Which solvable potential comes closest to a sum of two powers?

In the continuum in three dimensions, H = −∇² + V(r) (ħ = 1, mass ½), with V(r) = √r − 1/√r. With n radial nodes, bound the levels (n = 0, ℓ = 0), (n = 0, ℓ = 1), (n = 1, ℓ = 0) and (n = 1, ℓ = 1) by pointwise comparison with solvable potentials. Errors, in brackets, are relative to the kinetic energy.

Bounds are rounded outwards (lower ones down, upper ones up). Errors and the gap come from the printed numbers.

Let U be V plus the centrifugal term. If U − W ≥ c everywhere, min–max puts each level above c plus W's level, and U − W ≤ c puts it below. Each c is proved in interval arithmetic, for rounded parameters. Only some of the forms tried are listed. On each side the last is the best, leaving aside any that barely improves on a simpler one. Errors are measured from the middle of the node count's interval.

For n = 0, ℓ = 0, U = √r − 1/√r, and a validated node count gives 1.0651 < E < 1.0652, with a kinetic energy near 0.535.
- The Coulomb form, W = s(s − 1)/r² − b/r, has the level −b²/(2n + 2s)². With s = 1 and b = 1.42: W = −1.42/r and U − W ≥ 1.3523, tightest at r ≈ 1.4. Adding −(1.42/2)² ≈ −0.5041 gives E ≥ 0.848 (41%).
- The Pöschl–Teller form, W = α²s(s − 1)/sinh²(αr) − α²b(b + 1) sech²(αr), has the level −α²(b − s − 2n)² if b > s + 2n. With α = 0.52, s = 0.86 and b = 2.11: W = −0.03255616/sinh²(0.52r) − 1.77439184 sech²(0.52r) and U − W ≥ 1.4156, tightest at r ≈ 0.56 and 2.4. Adding −(0.52·1.25)² ≈ −0.4225 gives E ≥ 0.993 (13%).
- From below, the search found no gain from moving s away from 1 in the Coulomb form.
- The oscillator form, W = s(s − 1)/r² + b²r², has the level b(4n + 2s + 1). With s = 1 and b = 0.354: W = 0.125316r² and U − W ≤ 0.2068, tightest at r ≈ 2.1. Adding 0.354·3 ≈ 1.0620 gives E ≤ 1.269 (38%).
- The trigonometric Rosen–Morse form, W = s(s − 1)α²/sin²(αr) − bα cot(αr), has the level −b²/(2n + 2s)² + α²(n + s)² inside a wall at π/α. With α = 0.53, s = 1.25 and b = 1.53: W = 0.08778125/sin²(0.53r) − 0.8109 cot(0.53r) and U − W ≤ 1.0595, tightest at r ≈ 0.70 and 2.6. Adding 0.6625² − (1.53/2.5)² ≈ 0.0644 gives E ≤ 1.124 (11%).
- From above, the search found no gain from moving s away from 1 in the oscillator form.
The gap is 24%. This is how far the two best curves lie from U:
r | 0.45 | 0.97 | 1.8 | 2.8 | 4.1
probability inside r | 2% | 15% | 51% | 84% | 98%
Pöschl–Teller, below | 0.029 | 0.061 | 0.029 | 0.015 | 0.214
trigonometric Rosen–Morse, above | 0.117 | 0.017 | 0.020 | 0.002 | 0.215

For n = 0, ℓ = 1, U = √r − 1/√r + 2/r², and a validated node count gives 1.7189 < E < 1.7190, with a kinetic energy near 0.583.
- Coulomb, with s = 2 and b = 3: W = 2/r² − 3/r and U − W ≥ 2.1456, tightest at r ≈ 2.7. Adding −(3/4)² ≈ −0.5625 gives E ≥ 1.583 (23%).
- Pöschl–Teller, with α = 0.25, s = 1.72 and b = 4.85: W = 0.0774/sinh²(0.25r) − 1.77328125 sech²(0.25r) and U − W ≥ 2.3132, tightest at r ≈ 1.7 and 3.9. Adding −(0.25·3.13)² ≈ −0.6123 gives E ≥ 1.700 (3.3%).
- Oscillator, with s = 2 and b = 0.234: W = 2/r² + 0.054756r² and U − W ≤ 0.6699, tightest at r ≈ 3.3. Adding 0.234·5 ≈ 1.1700 gives E ≤ 1.840 (21%).
- Trigonometric Rosen–Morse, with α = 0.29, s = 2.48 and b = 3.4: W = 0.30868064/sin²(0.29r) − 0.986 cot(0.29r) and U − W ≤ 1.6875, tightest at r ≈ 1.7 and 4.1. Adding 0.7192² − (3.4/4.96)² ≈ 0.0474 gives E ≤ 1.735 (2.8%).

For n = 1, ℓ = 0, U = √r − 1/√r, and a validated node count gives 1.9890 < E < 1.9891, with a kinetic energy near 0.628.
- Coulomb, with s = 1 and b = 3.02: W = −3.02/r and U − W ≥ 2.153, tightest at r ≈ 2.7. Adding −(3.02/4)² ≈ −0.57003 gives E ≥ 1.582 (65%).
- Pöschl–Teller, with α = 0.3, s = 0.8 and b = 4.65: W = −0.0144/sinh²(0.3r) − 2.364525 sech²(0.3r) and U − W ≥ 2.2121, tightest at r ≈ 0.60 and 4.6. Adding −(0.3·1.85)² ≈ −0.3080 gives E ≥ 1.904 (14%).
- Oscillator, with s = 1 and b = 0.184: W = 0.033856r² and U − W ≤ 0.9656, tightest at r ≈ 4.4. Adding 0.184·7 ≈ 1.2880 gives E ≤ 2.254 (42%).
- Trigonometric Rosen–Morse, with α = 0.33, s = 1.45 and b = 2.39: W = 0.07105725/sin²(0.33r) − 0.7887 cot(0.33r) and U − W ≤ 1.6549, tightest at r ≈ 0.79 and 5.0. Adding 0.8085² − (2.39/4.9)² ≈ 0.4158 gives E ≤ 2.071 (13%).

For n = 1, ℓ = 1, U = √r − 1/√r + 2/r², and a validated node count gives 2.3725 < E < 2.3726, with a kinetic energy near 0.671.
- Coulomb, with s = 2 and b = 4.71: W = 2/r² − 4.71/r and U − W ≥ 2.6758, tightest at r ≈ 3.8. Adding −(4.71/6)² ≈ −0.6162 gives E ≥ 2.059 (47%).
- Pöschl–Teller, with α = 0.19, s = 1.71 and b = 7.36: W = 0.04382901/sinh²(0.19r) − 2.22121856 sech²(0.19r) and U − W ≥ 2.822, tightest at r ≈ 1.5 and 6.0. Adding −(0.19·3.65)² ≈ −0.4809 gives E ≥ 2.341 (4.7%).
- Oscillator, with s = 2 and b = 0.154: W = 2/r² + 0.023716r² and U − W ≤ 1.202, tightest at r ≈ 5.4. Adding 0.154·9 ≈ 1.3860 gives E ≤ 2.588 (32%).
- Trigonometric Rosen–Morse, with α = 0.23, s = 2.63 and b = 4.27: W = 0.22677701/sin²(0.23r) − 0.9821 cot(0.23r) and U − W ≤ 2.0521, tightest at r ≈ 1.6 and 6.2. Adding 0.8349² − (4.27/7.26)² ≈ 0.3511 gives E ≤ 2.404 (4.7%).

By these comparisons, the step from (n = 0, ℓ = 1) up to (n = 1, ℓ = 0) is between 0.16 and 0.38, which proves their order.